Barta and Temple with polynomials for a quadratic-plus-quartic potential in a disc

(a) A particle in the unit disc, with ψ = 0 on the boundary, has H = −∇² + V with V = 4r² − 2r⁴ (ħ²/2m = 1). E₀ is its lowest energy. Enclose E₀.
(b) As in (a), with V = 20r² − 2r⁴.

Bounds are rounded outwards (lower ones down, upper ones up), the second level without V is rounded down, and energy variances are rounded up. Gaps and percentages come from the rounded numbers as printed.

(a) The ground state has no node, so work among radial states. Here ∇²ψ = ψ″ + ψ′/r, with weight r.

If ψ > 0 inside, Barta's inequality gives E₀ ≥ inf U, where U = Hψ/ψ.

For ψ = (1 − r²)(1 − r²/3) = 1 − 4r²/3 + r⁴/3, Hψ = 16/3 − 4r²/3 − 22r⁴/3 + 4r⁶ − 2r⁸/3, and
  (3 − r²)(U − 16/3) = 52r²/3 − 10r⁴ + 2r⁶ = 2r²(r² − 5/2)² + 29r²/6 ≥ 0
so E₀ ≥ 16/3 > 5.3333.

For ψ = (1 − r²)(1 − 59r²/100 + 21r⁴/100) = 1 − 159r²/100 + 4r⁴/5 − 21r⁶/100, Hψ = 159/25 − 44r²/5 − 4r⁴/5 + 319r⁶/50 − 61r⁸/25 + 21r¹⁰/50, and
  (1 − r)(1 + r)(100 − 59r² + 21r⁴)(U − 127/20) = 1 + 2593r²/20 − 588r⁴ + 15427r⁶/20 − 244r⁸ + 42r¹⁰ = r²(r² − 1/2)²[42(r² − 101/42)² + 27283/210] + (3721/20)r²(r² − 27/61)² + 1 ≥ 0
so E₀ ≥ 127/20 = 6.35.

Without V the second level of this sector is j² > 30, with j the second zero of the Bessel function of order 0. As
  V = 4r² − 2r⁴ = r²(4 − 2r²) ≥ 0
H's second level is E₁ ≥ 30 = ρ. If E₁ ≥ ρ, then (H − E₀)(H − ρ) ≥ 0, so a state of mean energy η < ρ and variance σ² gives Temple's bounds η − σ²/(ρ − η) ≤ E₀ ≤ η.

For ψ = 1 − 8r²/5 + 4r⁴/5 − r⁶/5, (H − 6)ψ = 2/5 + 4r²/5 − 6r⁴ + 38r⁶/5 − 12r⁸/5 + 2r¹⁰/5. Averaging over the normalized measure, ⟨rⁿ⟩ = 2/(n + 2). Then
  ‖ψ‖² = ⟨1 − 16r²/5 + 104r⁴/25 − 74r⁶/25 + 32r⁸/25 − 8r¹⁰/25 + r¹²/25⟩ = 1 − 8/5 + 104/75 − 37/50 + 32/125 − 4/75 + 1/175 = 1339/5250
  (ψ, (H − 6)ψ) = ⟨2/5 + 4r²/25 − 174r⁴/25 + 444r⁶/25 − 488r⁸/25 + 288r¹⁰/25 − 102r¹²/25 + 4r¹⁴/5 − 2r¹⁶/25⟩ = 2/5 + 2/25 − 58/25 + 111/25 − 488/125 + 48/25 − 102/175 + 1/10 − 2/225 = 1957/15750
  ‖(H − 6)ψ‖² = ⟨4/25 + 16r²/25 − 104r⁴/25 − 88r⁶/25 + 1156r⁸/25 − 2368r¹⁰/25 + 436r¹²/5 − 1032r¹⁴/25 + 296r¹⁶/25 − 48r¹⁸/25 + 4r²⁰/25⟩ = 4/25 + 8/25 − 104/75 − 22/25 + 1156/125 − 1184/75 + 436/35 − 129/25 + 296/225 − 24/125 + 4/275 = 9521/86625
so η = 6 + (1957/15750)/(1339/5250) = 253/39 and σ² = (9521/86625)/(1339/5250) − (19/39)² < 0.194. Thus E₀ ≥ 253/39 − 0.194/(30 − 253/39) > 6.4789.

So 6.4789 ≤ E₀ ≤ 6.4872, a gap of 0.14% of the kinetic energy (5.79). Numerically (uncertified) E₀ ≈ 6.48678. On the same scale the lower bounds 5.3333, 6.3500 and 6.4789 miss it by 20%, 2.4% and 0.14%, and the upper by 0.0073%.

(b) For ψ = (1 − r²)(1 − r²/3) = 1 − 4r²/3 + r⁴/3, Hψ = 16/3 + 44r²/3 − 86r⁴/3 + 28r⁶/3 − 2r⁸/3, and
  (3 − r²)(U − 16/3) = 196r²/3 − 26r⁴ + 2r⁶ = r²(1 − r²)(24 − 2r²) + 124r²/3 ≥ 0
so E₀ ≥ 16/3 > 5.333.

For ψ = (1 − r²)(1 − 6r²/5 + 4r⁴/5) = 1 − 11r²/5 + 2r⁴ − 4r⁶/5, Hψ = 44/5 − 12r² − 86r⁴/5 + 222r⁶/5 − 20r⁸ + 8r¹⁰/5, and
  (1 − r)(1 + r)(5 − 6r² + 4r⁴)(U − 44/5) = 184r²/5 − 174r⁴ + 1286r⁶/5 − 100r⁸ + 8r¹⁰ = r²(r² − 1/2)²[(1 − r²)(84 − 8r²) + 236/5] + 32r²(r² − 99/320)² + 2999r²/3200 ≥ 0
so E₀ ≥ 44/5 = 8.8.

As
  V = 20r² − 2r⁴ = r²(20 − 2r²) ≥ 0
H's second level is E₁ ≥ 30 = ρ.

For ψ = 1 − 13r²/6 + 5r⁴/3 − r⁶/2, (H − 10)ψ = −4/3 + 15r² − 44r⁴ + 128r⁶/3 − 40r⁸/3 + r¹⁰. Averaging over the normalized measure, ⟨rⁿ⟩ = 2/(n + 2). Then
  ‖ψ‖² = ⟨1 − 13r²/3 + 289r⁴/36 − 74r⁶/9 + 89r⁸/18 − 5r¹⁰/3 + r¹²/4⟩ = 1 − 13/6 + 289/108 − 37/18 + 89/90 − 5/18 + 1/28 = 379/1890
  (ψ, (H − 10)ψ) = ⟨−4/3 + 161r²/9 − 1417r⁴/18 + 491r⁶/3 − 3359r⁸/18 + 123r¹⁰ − 823r¹²/18 + 25r¹⁴/3 − r¹⁶/2⟩ = −4/3 + 161/18 − 1417/54 + 491/12 − 3359/90 + 41/2 − 823/126 + 25/24 − 1/18 = −611/7560
  ‖(H − 10)ψ‖² = ⟨16/9 − 40r² + 1027r⁴/3 − 12904r⁶/9 + 29264r⁸/9 − 12472r¹⁰/3 + 27214r¹²/9 − 11032r¹⁴/9 + 2368r¹⁶/9 − 80r¹⁸/3 + r²⁰⟩ = 16/9 − 20 + 1027/9 − 3226/9 + 29264/45 − 6236/9 + 27214/63 − 1379/9 + 2368/81 − 8/3 + 1/11 = 8467/31185
so η = 10 + (−611/7560)/(379/1890) = 14549/1516 and σ² = (8467/31185)/(379/1890) − (611/1516)² < 1.2. Thus E₀ ≥ 14549/1516 − 1.2/(30 − 14549/1516) > 9.538.

So 9.538 ≤ E₀ ≤ 9.597, a gap of 0.96% of the kinetic energy (6.15). Numerically (uncertified) E₀ ≈ 9.5822. On the same scale the lower bounds 5.333, 8.800 and 9.538 miss it by 69%, 13% and 0.72%, and the upper by 0.24%.